The lowest Pᵉ level of three bosons on a centre of charge 6: Temple's bound with correlated Gaussians

Three identical spinless bosons of unit mass and charge −1 move around a fixed charge Z = 6. In the continuum and in atomic units, H = Σᵢ(pᵢ²/2 − 6/rᵢ) + Σᵢ<ⱼ 1/rᵢⱼ. The sector Pᵉ has L = 1 and even parity, with multiplets at E₁ ≤ E₂ ≤ …. Enclose E₁.

Bounds and ranges are rounded outwards (lower ends down, upper ends up), with c, η and U − E₁ rounded up, and ρ − U and ρ − E₁ down. The tables' gaps and shares come from the printed numbers.

Without repulsion Pᵉ begins with 1s2p3p at −24.5; 1s2p4p at −23.625. With hydrogenic orbitals of charge ζ, the repulsion in 1s2p3p Pᵉ is, in Slater integrals, F⁰(1s,2p) + G¹(1s,2p)/3 + F⁰(1s,3p) + G¹(1s,3p)/3 + F⁰(2p,3p) − F²(2p,3p)/5 − G⁰(2p,3p) + G²(2p,3p)/5 ≈ (59/243 + 112/6561 + 1783/16384 + 297/65536 + 0.09394 − 2022/390625 − 0.009909 + 0.002265)ζ ≤ 0.4544ζ. So E₁ ≤ (49/72)(ζ² − 12ζ) + 0.4544ζ, or −21.849 at ζ = 5.67. Temple's inequality needs a proved ρ ≤ E₂ above the trial energy U, and −23.625 falls 1.8 short of this one. Bazley's inequality 1/r₁₂ ≥ P(P r₁₂ P)⁻¹P gives solvable Hamiltonians below H, where P projects on pairs from a set of hydrogenic and compact Slater-type orbitals. All omitted orbitals of each l are lowered to the first of them (marked ≥) and feel no repulsion, so the lowest state that uses one is infinitely degenerate, and caps every bound.
orbitals | states | cap (core + omitted orbitals) | E₁ ≥ | E₂ ≥
no repulsion | – | – | −24.5 | −23.625
1s, 2p–4p | 3 | 1s + ≥3d, ≥3d at −22.000 | −22.323 | −22.000
1s, 2p–5p, 3d + 2 compact | 45 | P° + ≥6p at −21.678 | −22.211 | −21.737
1s, 2p–5p, 3d + 14 compact | 638 | P° + ≥6p at −21.610 | −22.112 | −21.654
1s, 2p–6p, 3d–4d + 25 compact | 3014 | P° + ≥7p at −21.472 | −22.104 | −21.646
We take ρ = −21.646.

Let ψ be a normalized sum of Gaussians exp(−Σ aᵢⱼ rᵢ·rⱼ) times one component of u × v, with u and v linear in the rᵢ, projected on Pᵉ. Put U = ⟨H⟩, R = (H − U)ψ and σ = ‖R‖. No spectrum lies between E₁ and ρ, so ⟨(H − E₁)(H − ρ)⟩ ≥ 0, which is Temple's E₁ ≥ U − σ²/(ρ − U). Gaussians lack cusps, so it can pay to discount R at high momenta. Inserting a weight 1/(H + c) > 0 replaces σ² by (ρ + c)⟨R,(H + c)⁻¹R⟩. Split H into kinetic and potential energy, T + V. In this sector H ≥ −22.104, so a dilation gives 0.87T + V ≥ −22.104/0.87. Hence H + c ≥ 0.13(T + 4) for c = 25.93 ≥ 0.13 × 4 + 22.104/0.87. As (ρ + c)/0.13 ≤ 33.0, the weighted bound is E₁ ≥ U − 33.0η/(ρ − U), for any η ≥ ⟨R,(T + 4)⁻¹R⟩. In ball arithmetic, with gaps relative to a binding energy of about 0.997:
Gaussians | U | ρ − U | σ² | Temple | η | weighted | its gap | seconds
1 | −19.21 | not positive | 373 | no bound | 2.70 | no bound | – | 0.04
5 | −21.992 | 0.346 | 179 | −540 | 0.0804 | −29.67 | 770% | 0.3
20 | −22.0869 | 0.440 | 55.9 | −150 | 0.00316 | −22.324 | 24% | 2.3
60 | −22.09032 | 0.444 | 10.3 | −45.3 | 1.08×10⁻⁴ | −22.09835 | 0.81% | 5.8
150 | −22.0904394 | 0.444 | 3.04 | −28.94 | 4.01×10⁻⁶ | −22.090738 | 0.030% | 21
350 | −22.0904418 | 0.444 | 1.09 | −24.55 | 1.46×10⁻⁶ | −22.090551 | 0.011% | 74

To get η, use 1/(T + 4) ≤ 2.61 Σ t·exp(−tT) over t = 0.1, 0.01, …. For three of the bases, here is ⟨R,exp(−tT)R⟩ with its rounded share of the sum. At all smaller t it's replaced by σ².
t | five Gaussians | 60 Gaussians | 350 Gaussians
0.1 | 0.0692 (22%) | 7.69×10⁻⁵ (19%) | 7.68×10⁻⁷ (14%)
0.01 | 1.08 (35%) | 0.00116 (28%) | 2.17×10⁻⁵ (39%)
0.001 | 6.96 (23%) | 0.0104 (25%) | 1.61×10⁻⁴ (29%)
10⁻⁴ | 46.9 (15%) | 0.0611 (15%) | 6.28×10⁻⁴ (11%)
10⁻⁵ | 121 (3.9%) | 0.320 (7.7%) | 0.00185 (3.3%)
10⁻⁶ | – | 1.20 (2.9%) | 0.00551 (0.99%)
10⁻⁷ | – | – | 0.0201 (0.36%)
the rest | 179 (0.65%) | 10.3 (2.8%) | 1.09 (2.2%)

The last bound loses 33.0 × 1.46×10⁻⁶/0.444 = 1.09×10⁻⁴, where Temple's loses 1.09/0.444 = 2.45. Down the ladder the residual's effective kinetic energy σ²/η runs 140, 2200, 18000, 95000, 760000, 750000, against ⟨T⟩ ≈ 22.1. The earlier U lie 1.1, 1.2, 1.1, 1.1 and 0.60 times their η above the last U, whereas the bound has to allow for an error of 74.3η. The weighted bound first beats the comparison's −22.104 at 60 Gaussians. With ρ = −23.625 there would be no bound. Choosing the share of T and c afresh, the last gap would be 0.048% with ρ = −22.000, 0.013% with ρ = −21.737, 0.011% with ρ = −21.654 and 0.011% if ρ reached −21.633, a separate upper bound on E₂.

Thus −22.090551 ≤ E₁ ≤ −22.0904418, with the lower bound from the weighted column at 350 Gaussians. A core with L = 0 and even parity can't couple with a free boson to Pᵉ. The Pᵉ continuum starts at the lowest P° level of two bosons, which a separate calculation puts in [−21.09336, −21.09333]. So E₁ is bound by 0.99708 to 0.99723. By Eckart, at most (U − E₁)/(ρ − E₁) ≤ 1.10×10⁻⁴/0.444 ≤ 2.5×10⁻⁴ of ψ's weight is in other levels. Uncertified, ψ has ⟨rᵢ⟩ = 1.365, ⟨rᵢⱼ⟩ = 2.318, ⟨1/rᵢ⟩ = 2.5711 and ⟨1/rᵢⱼ⟩ = 0.6995, so ⟨V⟩ = −18 × 2.5711 + 3 × 0.6995 ≈ −44.18.

The same method at other charges:
Z | ρ without repulsion | ρ with Bazley's | Gaussians | U | η | weighted
4 | −10.5 | −9.260 | 350 | −9.38527180 | 6.53×10⁻⁷ | −9.3853549
10 | −65.625 | −62.17 | 350 | −63.8307377 | 4.87×10⁻⁶ | −63.831005
18 | −212.625 | −206.21 | 350 | −212.641735 | 1.32×10⁻⁵ | −212.642421